Example 1. Bounds on the energy as Fe–Cl changes: FeCl⁺ (singlet), in def2-SVP

FeCl⁺. Its nuclei are fixed at these points, in Å:
Fe 0 0 −0.822
Cl 0 0 1.258
We keep 14 electrons in 35 localized RHF/def2-SVP orbitals, and freeze 28 core electrons. They are 7 filled, 3 empty valence and 25 outer. We vary Fe–Cl, and find the orbitals anew at each point.

At each point H is the Hamiltonian in those orbitals, defined by its integrals rounded to doubles, and E₀ is its lowest singlet energy, in this finite basis and not the continuum. Energies are in millihartree, measured from −1721.21572 hartree. Hartree–Fock means the solution that our iterations reach, which need not be the lowest. Bounds are proved, rounding errors included, and other numbers are only computed. The bounds are rounded outwards, and the windows between them come from the printed numbers. A solve can stop short of its optimum, usually by under 0.1 millihartree, so two solves of the same program can differ slightly.

A lower bound L comes from a semidefinite program that writes H − L as a sum of squares, plus terms that vanish at this electron number and spin. The P, Q and G conditions supply the squares O†O in which O is a sum of terms a_p a_q (P), of terms a†_p a†_q (Q), or of terms a†_p a_q and a constant (G). The T2′ condition supplies (C + u)†(C + u) + (C + v)(C + v)†, whose three-body parts cancel. Here C is a sum of cubic terms a†_p a_q a_r, and u and v are sums of single annihilators. The T1 condition supplies C†C + CC† with C a sum of terms a_p a_q a_r. For a singlet, T1 and T2′ each split by the spin of C, into a doublet and a quartet part. The quartet part of T2′ has no u or v, so it is plain T2. The dual program minimizes the energy over one- and two-electron density matrices that give the vanishing terms a zero mean and no allowed square a negative one. No real state need have these relaxed density matrices. A square's mean is a quadratic form in its coefficients, so each condition says that this form's matrix has no negative eigenvalue. To write it, we normal-order the terms with respect to Hartree–Fock, and count distinct products of spin-orbital operators as orthonormal.

In the tables of lower bounds, each row adds its own conditions to P, Q and G. T2′ there means its doublet part. Some rows restrict the index triples pqr of C, but not u and v. Occupied means filled in Hartree–Fock, and outer orbitals are the empty ones beyond the valence shells. Before the bound comes the lowest eigenvalue of the added matrix at the relaxed density matrices of P, Q and G (in the last row, of T1 and the T2 quartet at those of T2′), in thousandths. A negative eigenvalue is a violation, and any above −0.05 is shown as 0. The charge is the net charge of Cl, from intrinsic atomic orbitals (built on a minimal ANO-RCC basis, with no 4p shell on Fe), with each outer orbital counted on its own atom.

Upper bounds come from selected-CI trial states of up to about a million determinants. For each state we try two or more choices of orbitals and starting point, suggested by a rough solve with the whole T2′ doublet, and keep the most promising. The number in brackets after each upper bound is the state's second-order perturbation correction, which estimates how far the bound is from the truth, unless the search has missed a lower state. Where a second-order correction has too many terms to sum, we estimate it from a random sample of them. After the rough solve, each solve starts near the trial state's density matrices or from an earlier solution, so a relaxed value that hardly affects the lower bound can stay too close to the trial state's.

To gauge the correlation, we look at some of the strongest pair excitations, which move both electrons of a filled orbital i to an empty one a. Each couples to Hartree–Fock by K = (ia|ia) and lies Δ above it, so mixing in that one alone changes the energy by Δ/2 − √(Δ²/4 + K²). We also test some standard approximations, for the same H, against the bounds, and round them towards the bounds. The Hartree–Fock and coupled-cluster equations have several solutions, and we give the ones that our iterations reach. Our Hartree–Fock solution need not be the lowest, and the approximations' errors depend on it. We seek an unrestricted Hartree–Fock solution from ten random starts, go on with the most promising, and give it wherever it converges to more than 0.1 below the restricted one. We discard a search that doesn't converge, even if it has already gone far lower.

At 2.08 Å.
Hartree–Fock gives 0.0. Our unrestricted search doesn't converge to a solution more than 0.1 lower here, so we discard it, however low it has gone.
Pair excitations: d(Fe) → dyz(Fe) has K = 19 and Δ = 47, which give −6.7; dxy(Fe) → dyz(Fe) has K = 34 and Δ = 180, which give −6.2.
Approximations: MP2 −252.2, CCSD −289.5, CCSD(T) −304.1.
The trial state has the natural occupations …, 1.90, 1.90, 0.16, 0.13, … and the charge −0.28, and gives E₀ ≤ −304.1 (−5.5).
conditions | T2′ triples | lowest eigenvalue | E₀ ≥ | window | relaxed charge
P, Q and G alone | 0 | – | −503.3 | 199.2 | −0.16
T2 quartet | – | −139.4 | −469.3 | 165.2 | −0.10
T2′ with p empty and q and r occupied, or the reverse | 6860 | −18.7 | −491.4 | 187.3 | −0.15
T2′ with at least two indices occupied | 4459 | −188.7 | −458.7 | 154.6 | −0.15
T2′ with no outer index | 1000 | −294.9 | −468.4 | 164.3 | −0.11
T2′ in full | 42875 | −302.9 | −343.4 | 39.3 | −0.20
T2′, T1 and the T2 quartet | – | −3.2 | −341.0 | 36.9 | −0.20
Too high: MP2 by at least 51.9 and CCSD by at least 14.6. Between the bounds or within 0.1 of them: CCSD(T).

At 2.45 Å.
Hartree–Fock gives 20.4. Our unrestricted search doesn't converge to a solution more than 0.1 lower here, so we discard it, however low it has gone.
Pair excitations: d(Fe) → dyz(Fe) has K = 19 and Δ = 28, which give −9.6; dxy(Fe) → dyz(Fe) has K = 34 and Δ = 176, which give −6.3.
Approximations: MP2 −220.9, CCSD −258.9, CCSD(T) −274.6.
The trial state has the natural occupations …, 1.89, 1.83, 0.23, 0.16, … and the charge −0.21, and gives E₀ ≤ −278.3 (−5.6).
conditions | T2′ triples | lowest eigenvalue | E₀ ≥ | window | relaxed charge
P, Q and G alone | 0 | – | −482.5 | 204.2 | −0.14
T2 quartet | – | −131.8 | −454.0 | 175.7 | −0.08
T2′ with p empty and q and r occupied, or the reverse | 6860 | −16.2 | −471.9 | 193.6 | −0.13
T2′ with at least two indices occupied | 4459 | −191.6 | −439.3 | 161.0 | −0.12
T2′ with no outer index | 1000 | −298.1 | −448.2 | 169.9 | −0.10
T2′ in full | 42875 | −305.7 | −332.5 | 54.2 | −0.17
T2′, T1 and the T2 quartet | – | −4.6 | −328.0 | 49.7 | −0.16
Too high: MP2 by at least 57.4, CCSD by at least 19.4 and CCSD(T) by at least 3.7.

At 2.95 Å.
Hartree–Fock gives 82.5. Our unrestricted search doesn't converge to a solution more than 0.1 lower here, so we discard it, however low it has gone.
Pair excitations: σ(Fe–Cl) → σ*(Fe–Cl) has K = 81 and Δ = 371, which give −16.9; d(Fe) → dyz(Fe) has K = 19 and Δ = 21, which give −11.2.
Approximations: MP2 −158.3, CCSD −199.8, CCSD(T) −223.9.
The trial state has the natural occupations …, 1.71, 1.13, 1.00, 0.49, … and the charge 0.09, and gives E₀ ≤ −245.7 (−6.5).
conditions | T2′ triples | lowest eigenvalue | E₀ ≥ | window | relaxed charge
P, Q and G alone | 0 | – | −443.1 | 197.4 | −0.08
T2 quartet | – | −108.5 | −422.8 | 177.1 | 0.00
T2′ with p empty and q and r occupied, or the reverse | 6860 | −13.2 | −434.7 | 189.0 | −0.06
T2′ with at least two indices occupied | 4459 | −173.6 | −404.8 | 159.1 | 0.00
T2′ with no outer index | 1000 | −284.5 | −411.2 | 165.5 | −0.01
T2′ in full | 42875 | −291.7 | −302.0 | 56.3 | −0.10
T2′, T1 and the T2 quartet | – | −8.3 | −297.7 | 52.0 | −0.07
Too high: MP2 by at least 87.4, CCSD by at least 45.9 and CCSD(T) by at least 21.8.

At 3.55 Å.
Hartree–Fock gives 146.1. Our unrestricted search doesn't converge to a solution more than 0.1 lower here, so we discard it, however low it has gone.
Pair excitations: σ(Fe–Cl) → σ*(Fe–Cl) has K = 111 and Δ = 164, which give −56.0; d(Fe) → dyz(Fe) has K = 19 and Δ = 19, which give −11.7.
Approximations: MP2 −110.7, CCSD −158.2, CCSD(T) −185.5.
The trial state has the natural occupations …, 1.60, 1.22, 1.00, 0.75, … and the charge 0.04, and gives E₀ ≤ −239.8 (−2.8).
conditions | T2′ triples | lowest eigenvalue | E₀ ≥ | window | relaxed charge
P, Q and G alone | 0 | – | −415.5 | 175.7 | 0.07
T2 quartet | – | −54.3 | −400.0 | 160.2 | 0.07
T2′ with p empty and q and r occupied, or the reverse | 6860 | −9.9 | −411.3 | 171.5 | 0.12
T2′ with at least two indices occupied | 4459 | −164.7 | −387.6 | 147.8 | 0.16
T2′ with no outer index | 1000 | −235.9 | −390.1 | 150.3 | 0.20
T2′ in full | 42875 | −243.9 | −280.1 | 40.3 | −0.02
T2′, T1 and the T2 quartet | – | −4.6 | −277.7 | 37.9 | 0.00
Too high: MP2 by at least 129.1, CCSD by at least 81.6 and CCSD(T) by at least 54.3.

At 4.30 Å.
Hartree–Fock gives 195.3. Our unrestricted search doesn't converge to a solution more than 0.1 lower here, so we discard it, however low it has gone.
Pair excitations: σ(Fe–Cl) → σ*(Fe–Cl) has K = 135 and Δ = 61, which give −107.9; d(Fe) → dyz(Fe) has K = 19 and Δ = 18, which give −12.0.
Approximations: MP2 −95.2, CCSD −146.1, CCSD(T) −177.7.
The trial state has the natural occupations …, 1.04, 1.04, 1.02, 1.00, … and the charge 0.01, and gives E₀ ≤ −208.5 (−14.1).
conditions | T2′ triples | lowest eigenvalue | E₀ ≥ | window | relaxed charge
P, Q and G alone | 0 | – | −410.8 | 202.3 | 0.26
T2 quartet | – | −47.8 | −394.9 | 186.4 | 0.25
T2′ with p empty and q and r occupied, or the reverse | 6860 | −8.5 | −408.6 | 200.1 | 0.26
T2′ with at least two indices occupied | 4459 | −145.1 | −387.7 | 179.2 | 0.25
T2′ with no outer index | 1000 | −200.8 | −388.5 | 180.0 | 0.29
T2′ in full | 42875 | −208.7 | −275.4 | 66.9 | 0.21
T2′, T1 and the T2 quartet | – | −5.1 | −272.6 | 64.1 | 0.21
Too high: MP2 by at least 113.3, CCSD by at least 62.4 and CCSD(T) by at least 30.8.

At 5.30 Å.
Hartree–Fock gives 224.9. Our unrestricted search doesn't converge to a solution more than 0.1 lower here, so we discard it, however low it has gone.
Pair excitations: σ(Fe–Cl) → σ*(Fe–Cl) has K = 151 and Δ = 19, which give −141.8; d(Fe) → dyz(Fe) has K = 19 and Δ = 17, which give −12.3.
Approximations: MP2 −113.8, CCSD −143.0, CCSD(T) −182.1.
The trial state has the natural occupations …, 1.07, 1.06, 1.00, 1.00, … and the charge 0.00, and gives E₀ ≤ −207.6 (−13.8).
conditions | T2′ triples | lowest eigenvalue | E₀ ≥ | window | relaxed charge
P, Q and G alone | 0 | – | −413.7 | 206.1 | 0.28
T2 quartet | – | −33.5 | −397.6 | 190.0 | 0.27
T2′ with p empty and q and r occupied, or the reverse | 6860 | −8.3 | −411.7 | 204.1 | 0.28
T2′ with at least two indices occupied | 4459 | −123.3 | −391.7 | 184.1 | 0.27
T2′ with no outer index | 1000 | −182.4 | −391.4 | 183.8 | 0.31
T2′ in full | 42875 | −189.4 | −278.6 | 71.0 | 0.27
T2′, T1 and the T2 quartet | – | −5.1 | −275.6 | 68.0 | 0.27
Too high: MP2 by at least 93.8, CCSD by at least 64.6 and CCSD(T) by at least 25.5.

The best bounds put the energy relative to 2.08 Å in these intervals.
point | at least | at most
2.45 Å | −23.9 | 62.7
2.95 Å | 6.4 | 95.3
3.55 Å | 26.4 | 101.2
4.30 Å | 31.5 | 132.5
5.30 Å | 28.5 | 133.4
They prove that the lowest of these points is 2.08 Å or 2.45 Å, but don't decide which.

Example 2. Bounds on the energy as Si–H5 changes: chlorosilane, in 6-31G

The definitions and methods carry over from above, with every symbol now referring to this example.

Chlorosilane (ClH₃Si, SMILES Cl[SiH3]). Its nuclei are fixed at these points, in Å:
Cl −0.014 1.045 0
Si 0.013 −0.965 0
H3 0.711 −1.41 1.2
H4 0.711 −1.41 −1.2
H5 −1.367 −1.437 0
We keep 14 electrons in 22 localized RHF/6-31G orbitals, and freeze 20 core electrons. They are 7 filled, 4 empty valence and 11 outer. We vary Si–H5, and find the orbitals anew at each point.

Energies are in millihartree, measured from −750.09471 hartree.

Our Hartree–Fock solution need not be the lowest, and the approximations' errors depend on it. A leading U means that the method starts from unrestricted Hartree–Fock. Such a method mixes spins, so it may describe a lower state of another spin.

At 1.46 Å.
Hartree–Fock gives 0.0.
Pair excitations: σ(Si–H5) → σ*(Si–H5) has K = 124 and Δ = 1275, which give −11.9; σ(Cl–Si) → σ*(Cl–Si) has K = 78 and Δ = 1512, which give −4.0.
Approximations: MP2 −93.9, CCSD −117.0, CCSD(T) −118.6.
The trial state has the natural occupations …, 1.97, 1.97, 0.03, 0.02, …, and gives E₀ ≤ −118.6 (−0.25).
conditions | T2′ triples | lowest eigenvalue | E₀ ≥ | window
P, Q and G alone | 0 | – | −154.6 | 36.0
T2 quartet | – | −9.7 | −138.1 | 19.5
T2′ with at least two indices occupied | 2548 | −19.8 | −130.9 | 12.3
T2′ with q or r occupied | 5698 | −20.3 | −123.6 | 5.0
T2′ with no outer index | 1331 | −20.9 | −142.9 | 24.3
T2′ in full | 10648 | −31.0 | −119.7 | 1.1
T2′, T1 and the T2 quartet | – | 0 | −119.7 | 1.1
Too high: MP2 by at least 24.7 and CCSD by at least 1.6. Between the bounds or within 0.1 of them: CCSD(T).

At 1.70 Å, where the nuclei that differ from the full geometry above are at H5 −1.596 −1.515 0.
Hartree–Fock gives 12.0.
Pair excitations: σ(Si–H5) → σ*(Si–H5) has K = 126 and Δ = 968, which give −16.1; σ(Si–H4) → σ*(Si–H4) has K = 124 and Δ = 1282, which give −11.9.
Approximations: MP2 −84.5, CCSD −109.4, CCSD(T) −111.2.
The trial state has the natural occupations …, 1.97, 1.95, 0.04, 0.03, …, and gives E₀ ≤ −111.3 (−0.27).
conditions | T2′ triples | lowest eigenvalue | E₀ ≥ | window
P, Q and G alone | 0 | – | −148.1 | 36.8
T2 quartet | – | −10.5 | −131.3 | 20.0
T2′ with at least two indices occupied | 2548 | −21.0 | −124.4 | 13.1
T2′ with q or r occupied | 5698 | −21.5 | −116.6 | 5.3
T2′ with no outer index | 1331 | −22.9 | −136.0 | 24.7
T2′ in full | 10648 | −33.3 | −112.5 | 1.2
T2′, T1 and the T2 quartet | – | 0 | −112.5 | 1.2
Too high: MP2 by at least 26.8, CCSD by at least 1.9 and CCSD(T) by at least 0.1.

At 2.00 Å, where the nuclei that differ from the full geometry above are at H5 −1.879 −1.613 0.
Hartree–Fock gives 48.4.
Pair excitations: σ(Si–H5) → σ*(Si–H5) has K = 127 and Δ = 696, which give −22.4; σ(Si–H3) → σ*(Si–H3) has K = 125 and Δ = 1287, which give −12.0.
Approximations: MP2 −52.1, CCSD −80.4, CCSD(T) −82.6.
The trial state has the natural occupations …, 1.97, 1.92, 0.08, 0.03, …, and gives E₀ ≤ −82.8 (−0.30).
conditions | T2′ triples | lowest eigenvalue | E₀ ≥ | window
P, Q and G alone | 0 | – | −120.4 | 37.6
T2 quartet | – | −10.5 | −103.7 | 20.9
T2′ with at least two indices occupied | 2548 | −21.5 | −97.4 | 14.6
T2′ with q or r occupied | 5698 | −22.2 | −88.7 | 5.9
T2′ with no outer index | 1331 | −23.9 | −108.2 | 25.4
T2′ in full | 10648 | −34.8 | −84.1 | 1.3
T2′, T1 and the T2 quartet | – | −0.1 | −84.1 | 1.3
Too high: MP2 by at least 30.7, CCSD by at least 2.4 and CCSD(T) by at least 0.2.

At 2.35 Å, where the nuclei that differ from the full geometry above are at H5 −2.211 −1.727 0.
Hartree–Fock gives 95.4, and unrestricted 86.5 with ⟨S²⟩ = 0.47.
Pair excitations: σ(Si–H5) → σ*(Si–H5) has K = 129 and Δ = 489, which give −31.9; σ(Si–H4) → σ*(Si–H4) has K = 125 and Δ = 1289, which give −12.0.
Approximations: MP2 −10.7, CCSD −45.1, CCSD(T) −48.1, UMP2 −3.6, UCCSD −44.6, UCCSD(T) −47.7.
The trial state has the natural occupations …, 1.97, 1.84, 0.16, 0.03, …, and gives E₀ ≤ −48.4 (−0.35).
conditions | T2′ triples | lowest eigenvalue | E₀ ≥ | window
P, Q and G alone | 0 | – | −86.9 | 38.5
T2 quartet | – | −10.5 | −70.4 | 22.0
T2′ with at least two indices occupied | 2548 | −21.0 | −65.4 | 17.0
T2′ with q or r occupied | 5698 | −22.1 | −55.3 | 6.9
T2′ with no outer index | 1331 | −24.3 | −74.9 | 26.5
T2′ in full | 10648 | −36.0 | −49.9 | 1.5
T2′, T1 and the T2 quartet | – | −0.1 | −49.9 | 1.5
Too high: MP2 by at least 37.7, CCSD by at least 3.3, CCSD(T) by at least 0.3, UMP2 by at least 44.8, UCCSD by at least 3.8 and UCCSD(T) by at least 0.7.

At 2.85 Å, where the nuclei that differ from the full geometry above are at H5 −2.684 −1.888 0.
Hartree–Fock gives 154.7, and unrestricted 104.3 with ⟨S²⟩ = 0.86.
Pair excitations: σ(Si–H5) → σ*(Si–H5) has K = 134 and Δ = 317, which give −49.1; σ(Si–H4) → σ*(Si–H4) has K = 125 and Δ = 1290, which give −12.0.
Approximations: MP2 37.7, CCSD −9.6, CCSD(T) −14.6, UMP2 20.7, UCCSD −8.9, UCCSD(T) −12.9.
The trial state has the natural occupations …, 1.96, 1.64, 0.36, 0.03, …, and gives E₀ ≤ −15.1 (−0.42).
conditions | T2′ triples | lowest eigenvalue | E₀ ≥ | window
P, Q and G alone | 0 | – | −54.3 | 39.2
T2 quartet | – | −10.9 | −38.2 | 23.1
T2′ with at least two indices occupied | 2548 | −19.7 | −35.2 | 20.1
T2′ with q or r occupied | 5698 | −22.3 | −23.0 | 7.9
T2′ with no outer index | 1331 | −24.3 | −42.8 | 27.7
T2′ in full | 10648 | −37.3 | −16.7 | 1.6
T2′, T1 and the T2 quartet | – | −0.1 | −16.7 | 1.6
Too high: MP2 by at least 52.8, CCSD by at least 5.5, CCSD(T) by at least 0.5, UMP2 by at least 35.8, UCCSD by at least 6.2 and UCCSD(T) by at least 2.2.

At 3.45 Å, where the nuclei that differ from the full geometry above are at H5 −3.252 −2.083 0.
Hartree–Fock gives 208.9, and unrestricted 108.7 with ⟨S²⟩ = 0.97.
Pair excitations: σ(Si–H5) → σ*(Si–H5) has K = 144 and Δ = 208, which give −73.6; σ(Si–H4) → σ*(Si–H4) has K = 125 and Δ = 1289, which give −12.0.
Approximations: MP2 73.2, CCSD 9.5, CCSD(T) 0.2, UMP2 26.5, UCCSD 5.8, UCCSD(T) 3.8.
The trial state has the natural occupations …, 1.96, 1.36, 0.65, 0.03, …, and gives E₀ ≤ 1.3 (−0.41).
conditions | T2′ triples | lowest eigenvalue | E₀ ≥ | window
P, Q and G alone | 0 | – | −38.1 | 39.4
T2 quartet | – | −11.1 | −22.3 | 23.6
T2′ with at least two indices occupied | 2548 | −19.0 | −21.0 | 22.3
T2′ with q or r occupied | 5698 | −22.8 | −7.4 | 8.7
T2′ with no outer index | 1331 | −23.8 | −26.9 | 28.2
T2′ in full | 10648 | −37.9 | −0.5 | 1.8
T2′, T1 and the T2 quartet | – | −0.1 | −0.5 | 1.8
Too high: MP2 by at least 71.9, CCSD by at least 8.2, UMP2 by at least 25.2, UCCSD by at least 4.5 and UCCSD(T) by at least 2.5. Between the bounds or within 0.1 of them: CCSD(T).

The best bounds put the energy relative to 1.46 Å in these intervals.
point | at least | at most
1.70 Å | 6.1 | 8.4
2.00 Å | 34.5 | 36.9
2.35 Å | 68.7 | 71.3
2.85 Å | 101.9 | 104.6
3.45 Å | 118.1 | 121.0
They prove that 1.46 Å is the lowest of these points.